Replacing the long-range repulsion in a C₁₀H₁₀ hydrocarbon with one square by a short-range lower bound

The molecule is C₁₀H₁₀, with the SMILES C=CC=CC1=CC(C=C)=C1. Its 10 carbons, numbered in that order, have one π orbital each, and the 10 bonds are 1–2–…–9, 5–10 and 7–10. The Hamiltonian is H = −t Σ hᵢⱼ + U Σ nᵢ↑nᵢ↓ + Σ Vᵢⱼ(nᵢ − 1)(nⱼ − 1), where hᵢⱼ = Σσ (c†ᵢσ cⱼσ + h.c.) hops along a bond. Here t = 2.4 eV and U = 11.26 eV. The geometry is idealized as flat, with bonds of 1.4 Å, regular rings, radial bonds from the rings and 120° angles in the chains; 1–2–3–4, 2–3–4–5, 3–4–5–6 and 10–7–8–9 are trans. The last sum has each pair of atoms once. At r Å apart, Vᵢⱼ is Ohno's form U/√(1 + (Ur/14.4)²) rounded to 0.01 eV, which at the shortest distances gives 7.59 eV at 1.40 Å, 6.11 eV at 1.98 Å and 5.25 eV at 2.425 Å.

E₀ is the lowest energy of this finite Pariser–Parr–Pople model with 10 π electrons. How much of the repulsion can a short-range model keep, while staying below it as an operator?

Bounds are rounded outwards (lower ones down, upper ones up), and the uniform repulsion W is rounded down. Errors come from the printed numbers.

Up to one-body terms the repulsion is ½Σᵢⱼ Vᵢⱼnᵢnⱼ, with Vᵢᵢ = U. Some of its rows are:
atom 1: 11.26, 7.59, 5.25, 3.67, 2.87, 2.27, 2.13, 1.79, 1.58, 2.60
atom 2: 7.59, 11.26, 7.59, 5.25, 3.67, 2.79, 2.50, 2.03, 1.79, 3.08
atom 3: 5.25, 7.59, 11.26, 7.59, 5.25, 3.60, 3.24, 2.50, 2.13, 4.30
atom 4: 3.67, 5.25, 7.59, 11.26, 7.59, 4.99, 3.98, 2.91, 2.50, 4.99
atom 5: 2.87, 3.67, 5.25, 7.59, 11.26, 7.59, 6.11, 3.98, 3.24, 7.59
atom 6: 2.27, 2.79, 3.60, 4.99, 7.59, 11.26, 7.59, 4.99, 4.30, 6.11
atom 7: 2.13, 2.50, 3.24, 3.98, 6.11, 7.59, 11.26, 7.59, 5.25, 7.59
atom 8: 1.79, 2.03, 2.50, 2.91, 3.98, 4.99, 7.59, 11.26, 7.59, 4.99

Put xᵢ = nᵢ − 1, so that Σxᵢ = 0; all eigenvalues below are on such neutral vectors. If V − W is positive semidefinite on them, dropping ½x·(V − W)x can only lower the energy. This is Onsager's argument, and it leaves the repulsion W and a one-body potential. The simpler model's ground state, tried in the full H, also gives an upper bound. A uniform on-site W can be as large as V's least eigenvalue, 1.824 eV, whose charge pattern is (0.03, −0.04, 0.15, −0.26, 0.51, −0.39, 0.51, −0.25, 0.13, −0.39). With W = 1.82 eV, the dropped term's mean in H's numerical ground state is spread over V's eigenvectors as follows.

eigenvalue v | ⟨x²⟩ along it | ½(v − 1.82)⟨x²⟩
1.824 | 0.5569 | 0.001
2.349 | 0.5890 | 0.156
2.724 | 0.5402 | 0.244
3.624 | 0.4940 | 0.446
4.533 | 0.3666 | 0.497
5.386 | 0.3092 | 0.551
7.495 | 0.1856 | 0.527
12.637 | 0.1014 | 0.548
20.342 | 0.0436 | 0.404

A small semidefinite program then chooses, for each of three ranges, a W that is positive semidefinite on neutral vectors and makes that mean nearly least, and V − W ⪰ 0 is checked exactly after rounding. The table has each entry where some W isn't 0.

atom or pair | V | W on-site | W up to one bond | W up to two bonds
1 | 11.26 | 5.76 | 6.44 | 9.54
2 | 11.26 | 0.89 | 6.32 | 8.22
3 | 11.26 | 2.47 | 3.06 | 6.63
4 | 11.26 | 2.67 | 3.12 | 4.37
5 | 11.26 | 0.57 | 4.98 | 5.54
6 | 11.26 | 2.59 | 4.61 | 6.06
7 | 11.26 | 0.88 | 2.17 | 6.72
8 | 11.26 | 1.63 | 6.55 | 5.24
9 | 11.26 | 4.63 | 7.91 | 6.71
10 | 11.26 | 2.52 | 4.42 | 5.83
1–2 | 7.59 | 0 | 3.14 | 5.35
2–3 | 7.59 | 0 | 1.37 | 3.99
3–4 | 7.59 | 0 | 0.34 | 1.93
4–5 | 7.59 | 0 | 1.60 | 1.74
5–6 | 7.59 | 0 | 1.75 | 2.65
5–10 | 7.59 | 0 | 1.59 | 2.26
6–7 | 7.59 | 0 | 0.57 | 2.80
7–8 | 7.59 | 0 | 1.18 | 2.71
7–10 | 7.59 | 0 | 0.46 | 2.97
8–9 | 7.59 | 0 | 3.87 | 2.41
1–3 | 5.25 | 0 | 0 | 2.42
2–4 | 5.25 | 0 | 0 | 0.73
3–5 | 5.25 | 0 | 0 | 0.47
4–6 | 4.99 | 0 | 0 | 0.63
4–10 | 4.99 | 0 | 0 | −0.28
5–7 | 6.11 | 0 | 0 | 1.67
6–8 | 4.99 | 0 | 0 | −0.16
6–10 | 6.11 | 0 | 0 | 1.14
7–9 | 5.25 | 0 | 0 | 1.12
8–10 | 4.99 | 0 | 0 | 0.60

Each interacting model's energy is certified by Barta's inequality in Lieb's cone of spin-reflection-positive states, in about 0.4 s. The best determinant found, which breaks spin symmetry with |n↑ − n↓| up to 0.67, gives −18.902 eV, which is 1.203 eV above the last row's upper bound. Errors are measured from that bound, as shares of this correlation energy.

W | largest eigenvalue of V − W | dropped term's mean in H's state | Σ⟨nᵢ↑nᵢ↓⟩ in the simpler model | E₀ ≥ | E₀ ≤ | lower bound's error
none (Hartree) | 20.34 | 6.274 | degenerate | −28.130 | – | 667%
uniform on-site | 18.52 | 3.374 | 2.01 | −24.187 | −19.117 | 339%
on-site | 17.88 | 2.519 | 1.88 | −23.203 | −19.305 | 258%
up to one bond | 12.69 | 1.192 | 1.75 | −21.443 | −19.917 | 111%
up to two bonds | 7.63 | 0.445 | 1.65 | −20.588 | −20.060 | 40%
all of V | 0.00 | 0.000 | 1.59 | −20.106 | −20.105 | –

Cutting V off in the fluctuations x, while keeping the one-body potential, isn't safe. Taking U alone or U and the bonds' Vᵢⱼ as W leaves least eigenvalues of −9.44 and −10.18 eV in V − W, and gives energies of about −11.920 and −29.529 eV, the first of which is above E₀.